Making a bootstrap see the offset charge of a loop of three Josephson junctions

Superconducting islands 1 and 2 and the ground, 0, are joined by the junctions 1–0, 1–2 (area 2, flux phase π) and 2–0 (area 0.5). A junction of the default area, 1, has capacitance C and Josephson energy 2, in units of e²/2C. A further capacitance 2C joins 1–2. H = 4(n − g)ᵀc⁻¹(n − g) + V, where c is the capacitance matrix in units of C, nⱼ = −i ∂/∂φⱼ counts Cooper pairs, with no cut-off, the offset charges are g = (0.3, 0.25), and
  V = −2 cos φ₁ − cos φ₂ + 4 cos(φ₁ − φ₂).
Bound the ground energy E₀.

Bounds, including those on the charging energy, ε and the shift, are rounded outwards (lower ones down, upper ones up). Gaps and percentages come from the printed numbers.

Here c = [5, −4; −4, 4.5], so the charging energy at g = 0 is (36n₁² + 64n₁n₂ + 40n₂²)/13. With the offsets it is (1800n₁² + 3200n₁n₂ + 2000n₂² − 1880n₁ − 1960n₂ + 527)/650. With uⱼ = exp(iφⱼ), n − g has the same commutators as n, so squares alone can't prove more than the ground energy at g = 0. But charges are integers, which makes each of these products P nonnegative:
  n₁(n₁ − 1), n₂(n₂ − 1), (n₁ + n₂)(n₁ + n₂ − 1), (n₁ − n₂)(n₁ − n₂ − 1)

Subtracting
  1.8(n₁ + n₂)(n₁ + n₂ − 1)
leaves the charging energy (630n₁² + 860n₁n₂ + 830n₂² − 710n₁ − 790n₂ + 527)/650, which is at least 0.4361 for all real n. Its offset can only raise the energy, so E₀ ≥ 0.4361 + min ε, where ε is the local energy of any exp F under (63n₁² + 86n₁n₂ + 83n₂²)/65 + V. Take
  F = 0.7 cos φ₁ + 0.1 cos φ₂ − 1.3 cos(φ₁ − φ₂)
  ∂₁F = −0.7 sin φ₁ + 1.3 sin(φ₁ − φ₂)
  ∂₂F = −0.1 sin φ₂ − 1.3 sin(φ₁ − φ₂)
  ε = (−13310 − 16140 cos φ₁ − 7700 cos φ₂ + 3087 cos 2φ₁ + 602 cos(φ₁ + φ₂) + 35798 cos(φ₁ − φ₂) + 83 cos 2φ₂ − 3640 cos(2φ₁ − φ₂) − 1040 cos(φ₁ − 2φ₂) + 10140 cos(2φ₁ − 2φ₂))/13000
A sum of squares proves ε ≥ −3.5, so E₀ ≥ −3.0639. With more harmonics,
  F = 0.94 cos φ₁ + 0.14 cos φ₂ − 0.04 cos 2φ₁ − 1.66 cos(φ₁ − φ₂) + 0.03 cos(2φ₁ − φ₂) − 0.08 cos(2φ₁ − 2φ₂)
  ε = (−2247155 − 1055248 cos φ₁ − 431776 cos φ₂ + 355320 cos 2φ₁ + 60056 cos(φ₁ + φ₂) + 2729292 cos(φ₁ − φ₂) + 11148 cos 2φ₂ − 94752 cos 3φ₁ − 9632 cos(2φ₁ + φ₂) − 498808 cos(2φ₁ − φ₂) − 125760 cos(φ₁ − 2φ₂) + 4032 cos 4φ₁ + 99932 cos(3φ₁ − φ₂) + 1269108 cos(2φ₁ − 2φ₂) − 3984 cos(4φ₁ − φ₂) − 139840 cos(3φ₁ − 2φ₂) − 17920 cos(2φ₁ − 3φ₂) + 6587 cos(4φ₁ − 2φ₂) + 318720 cos(3φ₁ − 3φ₂) − 7680 cos(4φ₁ − 3φ₂) + 15360 cos(4φ₁ − 4φ₂))/1300000
Now ε ≥ −3.28, so E₀ ≥ −2.8439. On the charge states (−1, 1), (0, 0), (0, 1), (1, 0), (2, −1),
  H = [1047/650, 2, −1, 0, 0; 2, 527/650, −0.5, −1, 0; −1, −0.5, 567/650, 2, 0; 0, −1, 2, 447/650, 2; 0, 0, 0, 2, 1527/650],
and the vector (−0.47, 0.53, −0.72, 1, −0.44) gives E₀ ≤ −2.17.

Level L imposes ⟨O†O⟩ ≥ 0 on products of up to L of V's exponentials, or up to L − 1 and one charge, and ⟨O†PO⟩ ≥ 0 on products of up to L − 1. The duals are checked exactly. The gap is the distance to the best upper bound, relative to the shift E₀(g) − E₀(0) ≈ 0.276.

L | free moments | lower bound without P | with P | gap | seconds
1 | 20 | −3.20 | −2.98 | 1.1 | 0.03
2 | 98 | −2.9598 | −2.6850 | 0.050 | 0.4
3 | 248 | −2.9490 | −2.6750 | 0.013 | 8

A trial state with all |nⱼ| ≤ 15 gives E₀ ≤ −2.6713. At g = 0, the last bound without P and a similar trial state put E₀(0) in [−2.9490, −2.9475], so the shift lies in [0.2725, 0.2777]. At level 2 the heaviest term with P is about 1.7 O†PO, with P = (n₁ + n₂)(n₁ + n₂ − 1) and O ≈ 1 − 0.1u₁ − 0.1u₁⁻¹, rounded to tenths and without any smaller terms.

kept at level 2 (selected cases) | lower bound | part of the full gain
no P | −2.9598 | 0%
only ⟨P⟩ ≥ 0 | −2.7833 | 64.2%
only single islands' P | −2.9598 | 0%
only P = n₁(n₁ − 1) | −2.9598 | 0%
only P = n₂(n₂ − 1) | −2.9598 | 0%
only P = (n₁ + n₂)(n₁ + n₂ − 1) | −2.6850 | 100%
everything | −2.6850 | 100%

The last optimum without P has ⟨n⟩ = g, and its least ⟨P⟩ is ⟨(n₁ + n₂)(n₁ + n₂ − 1)⟩ = −0.18, which no integer charge allows.

As the first offset varies, with the products P shifted to follow it:

g₁ | E₀, from level 2 and a trial state
0 | [−2.849, −2.831]
0.2 | [−2.685, −2.671]
0.4 | [−2.756, −2.741]
0.6 | [−2.920, −2.903]
0.8 | [−2.956, −2.942]